Testing the largest local energy for a cosh-type well in four-dimensional hyperbolic space

(a) A particle in four-dimensional hyperbolic space of curvature −1 has H = −∇² + V with V = (1/4) cosh⁴r (ħ²/2m = 1), where r is the distance from a fixed point. E₀ is its lowest energy. The ground state has no node, so work among radial states. Here ∇²ψ = ψ″ + 3ψ′ coth r, with weight sinh³r. Put y = sech²r ∈ (0, 1], so that y′ = −2y tanh r, tanh²r = 1 − y and V = 1/(4y²). Let φ > 0 have −φ′/φ = W, where W = (3/y − 1) tanh r. Prove or refute the claim E₀ ≤ sup Hφ/φ.
(b) As in (a), with V = (1/2) cosh⁴r (which becomes 1/(2y²)) and W = (3/y + 1) tanh r.
(c) As in (a), with V = 4 cosh⁴r (which becomes 4/y²) and W = (4/y + 1) tanh r.

Bounds are rounded outwards (lower ones down, upper ones up). Gaps and percentages come from the rounded numbers as printed.

(a) The local energy is U = Hφ/φ = V + div W − W², where div W = W′ + 3W coth r. Here
  div W = 15/y − 6 − y and W² = 9/y² − 15/y + 7 − y
  U = −35/(4y²) + 30/y − 13
  y²(89/7 − U) = 35/4 − 30y + 180y²/7 = (180/7)(y − 7/12)² ≥ 0
so sup U ≤ 89/7 < 12.72. As W → ∞ as r → ∞, φ is normalizable and its energy is an average of U, and the claim is true.

The other half of Barta's inequality, E₀ ≥ inf U, holds for any other W too, and needs no decay. With W = (a/y + b + ky) tanh r, U = (1/4 − a²)/y² + (a² − 2ab + 5a)/y + 2ab − 2ak − b² − a + 3b + (2ak + b² − 2bk + b + k)y + (2bk − k² + 3k)y² + k²y³, and inf U is largest near a = 0.500, b = 2.14 and k = −0.665. For W = (1/(2y) + 21/10 − 3y/5) tanh r,
  div W = 5/(2y) + 29/5 + 3y/2 − 9y²/5 and W² = 1/(4y²) + 37/(20y) + 171/100 − 633y/100 + 72y²/25 − 9y³/25
  U = 13/(20y) + 409/100 + 783y/100 − 117y²/25 + 9y³/25
  y(U − 81/10) = 13/20 − 401y/100 + 783y²/100 − 117y³/25 + 9y⁴/25 = (y − 3/8)²[(1 − y)(81/20 − 9y/25) + 23/64] + (1/16)(y − 53/80)² + 1/400 ≥ 0
so E₀ ≥ 81/10 = 8.1.

Upper bound. Take ψ = (1 − 2y/3)χ with χ = sech⁵r, so that ψ′/χ = (14y/3 − 5) tanh r. Averaging over the normalized χ², ⟨yⁿ⁺¹⟩/⟨yⁿ⟩ = (2n + 7)/(2n + 11), so ⟨1/y²⟩ = 21/5, ⟨1/y⟩ = 9/5, ⟨y⟩ = 7/11, ⟨y²⟩ = 63/143 and ⟨y³⟩ = 21/65. Then
  norm = ⟨1 − 4y/3 + 4y²/9⟩ = 1 − 28/33 + 28/143 = 149/429
  kinetic = ⟨25 − 215y/3 + 616y²/9 − 196y³/9⟩ = 25 − 1505/33 + 392/13 − 1372/195 = 1796/715
  potential = ⟨1/(4y²) − 1/(3y) + 1/9⟩ = 21/20 − 3/5 + 1/9 = 101/180
and E₀ ≤ (1796/715 + 101/180)/(149/429) = 79099/8940 < 8.85.

So 8.10 ≤ E₀ ≤ 8.85, a gap of 9.3% of the zero-point energy (8.06). Numerically (uncertified) E₀ ≈ 8.309. On the same scale the lower bound misses it by 2.6%, and the upper bounds 12.72 and 8.85 by 55% and 6.7%.

(b) Here
  div W = 15/y + y and W² = 9/y² − 3/y − 5 − y
  U = −17/(2y²) + 18/y + 5 + 2y
  y²(33/2 − U) = 17/2 − 18y + 23y²/2 − 2y³ = (1 − y)[(1 − y)(15/2 − 2y) + 1] ≥ 0
so sup U ≤ 33/2 = 16.5. As W → ∞ as r → ∞, φ is normalizable and its energy is an average of U, and the claim is true.

With W = (a/y + b) tanh r, U = (1/2 − a²)/y² + (a² − 2ab + 5a)/y + 2ab − b² − a + 3b + (b² + b)y, and inf U is largest near a = 0.707 and b = 1.92. For W = (7/(10y) + 19/10) tanh r,
  div W = 7/(2y) + 5 + 19y/10 and W² = 49/(100y²) + 217/(100y) + 19/20 − 361y/100
  U = 1/(100y²) + 133/(100y) + 81/20 + 551y/100
  y²(U − 19/2) = 1/100 + 133y/100 − 109y²/20 + 551y³/100 = (y − 1/2)²(23/800 + 551y/100) + (1/32)(y − 3/10)² ≥ 0
so E₀ ≥ 19/2 = 9.5.

Upper bound. Take ψ = (1 − 2y/3)χ with χ = sech⁵r, so that ψ′/χ = (14y/3 − 5) tanh r. Averaging over the normalized χ², ⟨yⁿ⁺¹⟩/⟨yⁿ⟩ = (2n + 7)/(2n + 11), so ⟨1/y²⟩ = 21/5, ⟨1/y⟩ = 9/5, ⟨y⟩ = 7/11, ⟨y²⟩ = 63/143 and ⟨y³⟩ = 21/65. Then
  norm = ⟨1 − 4y/3 + 4y²/9⟩ = 1 − 28/33 + 28/143 = 149/429
  kinetic = ⟨25 − 215y/3 + 616y²/9 − 196y³/9⟩ = 25 − 1505/33 + 392/13 − 1372/195 = 1796/715
  potential = ⟨1/(2y²) − 2/(3y) + 2/9⟩ = 21/10 − 6/5 + 2/9 = 101/90
and E₀ ≤ (1796/715 + 101/90)/(149/429) = 46771/4470 < 10.47.

So 9.50 ≤ E₀ ≤ 10.47, a gap of 10% of the zero-point energy (9.47). Numerically (uncertified) E₀ ≈ 9.965. On the same scale the lower bound misses it by 4.9%, and the upper bounds 16.50 and 10.47 by 69% and 5.3%.

(c) Here
  div W = 20/y − 1 + y and W² = 16/y² − 8/y − 7 − y
  U = −12/y² + 28/y + 6 + 2y
  y²(73/3 − U) = 12 − 28y + 55y²/3 − 2y³ = (49/3)(y − 6/7)² + 2y²(1 − y) ≥ 0
so sup U ≤ 73/3 < 24.34. As W → ∞ as r → ∞, φ is normalizable and its energy is an average of U, and the claim is true.

With W = (a/y + b + ky) tanh r, U = (4 − a²)/y² + (a² − 2ab + 5a)/y + 2ab − 2ak − b² − a + 3b + (2ak + b² − 2bk + b + k)y + (2bk − k² + 3k)y² + k²y³, and inf U is largest near a = 2.00, b = 3.01 and k = −0.668. For W = (2/y + 151/50 − 17y/25) tanh r,
  div W = 10/y + 353/50 + 117y/50 − 51y²/25 and W² = 4/y² + 202/(25y) − 14199/2500 − 26269y/2500 + 2856y²/625 − 289y³/625
  U = 48/(25y) + 31849/2500 + 32119y/2500 − 4131y²/625 + 289y³/625
  y(U − 534/25) = 48/25 − 21551y/2500 + 32119y²/2500 − 4131y³/625 + 289y⁴/625 = (1 − y)[(y − 1/2)²(468239/305000 − 289y/625) + (2025/488)(y − 1369/2250)²] ≥ 0
so E₀ ≥ 534/25 = 21.36.

Upper bound. The state ψ = (sech r)^a has ⟨yⁿ⁺¹⟩/⟨yⁿ⟩ = (2a + 2n − 3)/(2a + 2n + 1), and kinetic energy 4a²/(2a + 1). So ⟨H⟩ = 4a²/(2a + 1) + 4(2a − 1)(2a − 3)/((2a − 7)(2a − 5)), which has a minimum near a = 6.62, and a = 7 gives E₀ ≤ 196/15 + 572/63 = 6976/315 < 22.15.

So 21.36 ≤ E₀ ≤ 22.15, a gap of 4.5% of the zero-point energy (17.4). Numerically (uncertified) E₀ ≈ 21.426. On the same scale the lower bound misses it by 0.38%, and the upper bounds 24.34 and 22.15 by 17% and 4.2%.